Josephson array at offset charge 1/4 on the stacked honeycomb lattice: moment bootstrap

On the infinite stacked honeycomb lattice (honeycomb layers directly above one another), each site has a phase θ and an integer charge n = −i∂/∂θ. A site has 3 in-plane bonds and 2 interlayer bonds. With ν = n − 1/4 and θ_ij = θ_i − θ_j,
H = ½ Σ ν_i² − (1/8) Σ_in-plane cos θ_ij − (1/16) Σ_interlayer cos θ_ij.
Bound the ground-state energy per site, e.

Bounds and proved ranges are rounded outwards (lower ends down, upper ends up). Gaps come from the rounded bounds.

A first lower bound is an uncertainty relation. Let C + iS = (1/8) Σ_in-plane exp i(θ − θ_j) + (1/16) Σ_interlayer exp i(θ − θ_j) around a site, so that C² + S² ≤ 1/4. For A = ν − i(3/4)S, A†A ≥ 0 reads ν² ≥ ¾C − (9/16)S². A site's energy is at least ½ν² − ½C ≥ (9/32)C² − (1/8)C − 9/128, so e ≥ −97/1152. Using instead ν² ≥ 1/16 and C ≤ 1/2 gives −7/32.

Trial states give the upper bounds 0.0239 from a mean-field product with ⟨n⟩ = 0.11 and |⟨exp iθ⟩| = 0.46; 0.0205 from a product of clusters of 4 sites. A pair gas starts from n = 0 everywhere, with energy 0.03125. Exciting a bond to the normalized first-order correction to its two sites costs Δ = 1, with matrix element τ = 0.08839 and 0.04419 on in-plane and interlayer bonds. Let ψ be the square root of a distribution that excites disjoint bonds with weight y² each, y = 0.085 and 0.042. As ψ ≥ 0 and no off-diagonal element of H is positive, other hops can be dropped, and a bond that is excited with probability w adds at most w(Δ − 2τ/y). The monomer–dimer recursion gives w ≥ 0.006928 and 0.001682. With 3/2 and 1 bonds per site that adds at most −0.01307, so e ≤ 0.0182.

The bootstrap works with the moments of a large periodic lattice's ground state, which stays a ground state when averaged over the space group, complex conjugation and the global phase. Let 1 be a neighbour of site 0 across an in-plane bond and 2 be a neighbour across an interlayer bond, with a prime for another such neighbour, and average over the choices. Products are Weyl-ordered. Then
e = ½⟨ν²⟩ − (3/16)⟨cos(θ₀ − θ₁)⟩ − (1/16)⟨cos(θ₀ − θ₂)⟩.
Minimizing this under constraints that the ground state obeys gives a lower bound. For any operators O, the matrix ⟨O†O′⟩ is positive (positivity), and ⟨[H, O]⟩ = 0 (stationarity). As no O can lower the energy, the matrix G(O, O′) = ½⟨O†[H, O′] + O′†[H, O]⟩ is positive too (stability). For example,
⟨[H, ν₀ exp i(θ₀ − θ₁)]⟩ = −1/16 − (1/8)⟨cos(θ₁ − θ₁′)⟩ − (1/16)⟨cos(θ₁ − θ₂)⟩ − ⟨ν₀ν₁ cos(θ₀ − θ₁)⟩ + ⟨ν₀² cos(θ₀ − θ₁)⟩ + (1/16)⟨cos(2θ₀ − 2θ₁)⟩ + (1/8)⟨cos(2θ₀ − θ₁ − θ₁′)⟩ + (1/16)⟨cos(2θ₀ − θ₁ − θ₂)⟩ = 0
⟨[H, ν₀ exp i(θ₀ − θ₂)]⟩ = −1/32 − (3/16)⟨cos(θ₁ − θ₂)⟩ − (1/32)⟨cos(θ₂ − θ₂′)⟩ − ⟨ν₀ν₂ cos(θ₀ − θ₂)⟩ + ⟨ν₀² cos(θ₀ − θ₂)⟩ + (1/32)⟨cos(2θ₀ − 2θ₂)⟩ + (3/16)⟨cos(2θ₀ − θ₁ − θ₂)⟩ + (1/32)⟨cos(2θ₀ − θ₂ − θ₂′)⟩ = 0
G(exp(iθ), exp(iθ)) = 1/2 + ⟨ν⟩
G(exp(−iθ), exp(−iθ)) = 1/2 − ⟨ν⟩
G(exp i(θ₀ − θ₁), exp i(θ₀ − θ₁)) = 1

The first rung is positivity for the operators 1, ν₀, and ν_j and exp ±iθ_0j for the 5 neighbours j of site 0. Later rungs add stationarity and stability, which grow with the moments in use, and these groups of operators (not counting any that the first rung has):
phases (20 operators): exp iθ within two steps
far (54 operators): ν and exp iθ_ij on bonds with an end within one step
two-step (48 operators): exp iθ_ik for two-step paths ijk that contain site 0
doubles (70 operators): exp 2iθ_ij on bonds at site 0, and exp ±i(θ_ji + θ_jk) for paths ijk that contain site 0
kicks (64 operators): exp iθ_i times 1, ν_i, ν_j or exp iθ_ij, and adjoints, on the same bonds
currents (20 operators): ν_i exp ±iθ_ij there
integers: ⟨O†N(N − 1)O′⟩ is positive for phase factors O, as N = n₀ or n₀ + n_j is a whole number
Each dual certificate is checked in interval arithmetic. Its residual is controlled by a priori bounds from ⟨ν²⟩ ≤ 0.57, which holds because e is at most the energy of n = 0.

Each row keeps the earlier constraints. Where there was a choice, the first column shows the gap that each candidate would leave, and the best was taken. Gaps to 0.0182 are relative to the best trial state's gain over the state n = 0, which is 1/32 − 0.0182 ≈ 0.0131.
gap if added | added | moments | largest matrix | e ≥ | gap | seconds (other candidates excluded)
– | first rung | 23 | 17 | −0.0607 | 602% | 0.01
phases 602%, far 569%, two-step 469%, doubles 447%, kicks 355%, currents 356%, integers 488%, stationarity 602%, stability 602% | kicks | 85 | 32 | −0.0283 | 355% | 0.03
phases 354%, far 355%, two-step 349%, doubles 355%, currents 354%, integers 188%, stationarity 346%, stability 355% | integers | 140 | 32 | −0.0064 | 188% | 0.05
phases 187%, far 187%, two-step 181%, doubles 186%, currents 176%, stationarity 179%, stability 188% | currents | 143 | 37 | −0.0048 | 176% | 0.07
phases 176%, far 159%, two-step 134%, doubles 162%, stationarity 166%, stability 176% | two-step | 464 | 85 | 0.0007 | 134% | 0.3
phases 134%, far 127%, doubles 124%, stationarity 127%, stability 134% | doubles | 789 | 155 | 0.0019 | 124% | 1
phases 124%, far 118%, stationarity 111%, stability 124% | stationarity | 789 | 155 | 0.0037 | 111% | 2
phases 111%, far 103%, stability 111% | far | 1118 | 209 | 0.0047 | 103% | 4
phases 103%, stability 103% | phases | 1118 | 209 | 0.0047 | 103% | 3
– | stability | 1236 | 209 | 0.0047 | 103% | 4
The last rung has 65 stationarity equations. Its gap is 285% without integers, 158% without currents, 131% without two-step, 119% without doubles, 118% without stationarity, 111% without far and still 103% without any one of phases, kicks or stability.

Some optimal moments of the first and last rungs follow. They are uncertified, and quantities at an optimum use their unrounded values. Extremizing a moment on the last rung, with the energy held below the best trial state's, proves a range for it. A dash marks a first-rung moment that isn't in e.
moment | first rung | last rung | proved range
⟨ν⟩ | – | −0.15 | −0.27 to 0.05
⟨ν²⟩ | 0.09 | 0.16 | 0.08 to 0.26
⟨cos(θ₀ − θ₁)⟩ | 0.42 | 0.31 | 0.10 to 0.46
⟨cos(θ₀ − θ₂)⟩ | 0.40 | 0.28 | −0.03 to 0.45
⟨ν₀ν₁⟩ | – | −0.001 | −0.10 to 0.07
⟨cos(2θ₀ − 2θ₁)⟩ | – | 0.01 | −0.06 to 0.08
The bounds leave open whether the mean charge ⟨n⟩ = ⟨ν⟩ + 1/4 is exactly 0. In all, 0.0047 ≤ e ≤ 0.0182.

With kicks, integers, currents, two-step and doubles added, at other Josephson couplings:
factor | e ≥ | trial state's e | ⟨ν⟩
1/4 | 0.030372 | 0.030399 | −0.25008 to −0.24959
1/2 | 0.02734 | 0.02788 | −0.252 to −0.234
2 | −0.110 | −0.075 | −0.28 to 0.24
4 | −0.410 | −0.363 | −0.31 to 0.31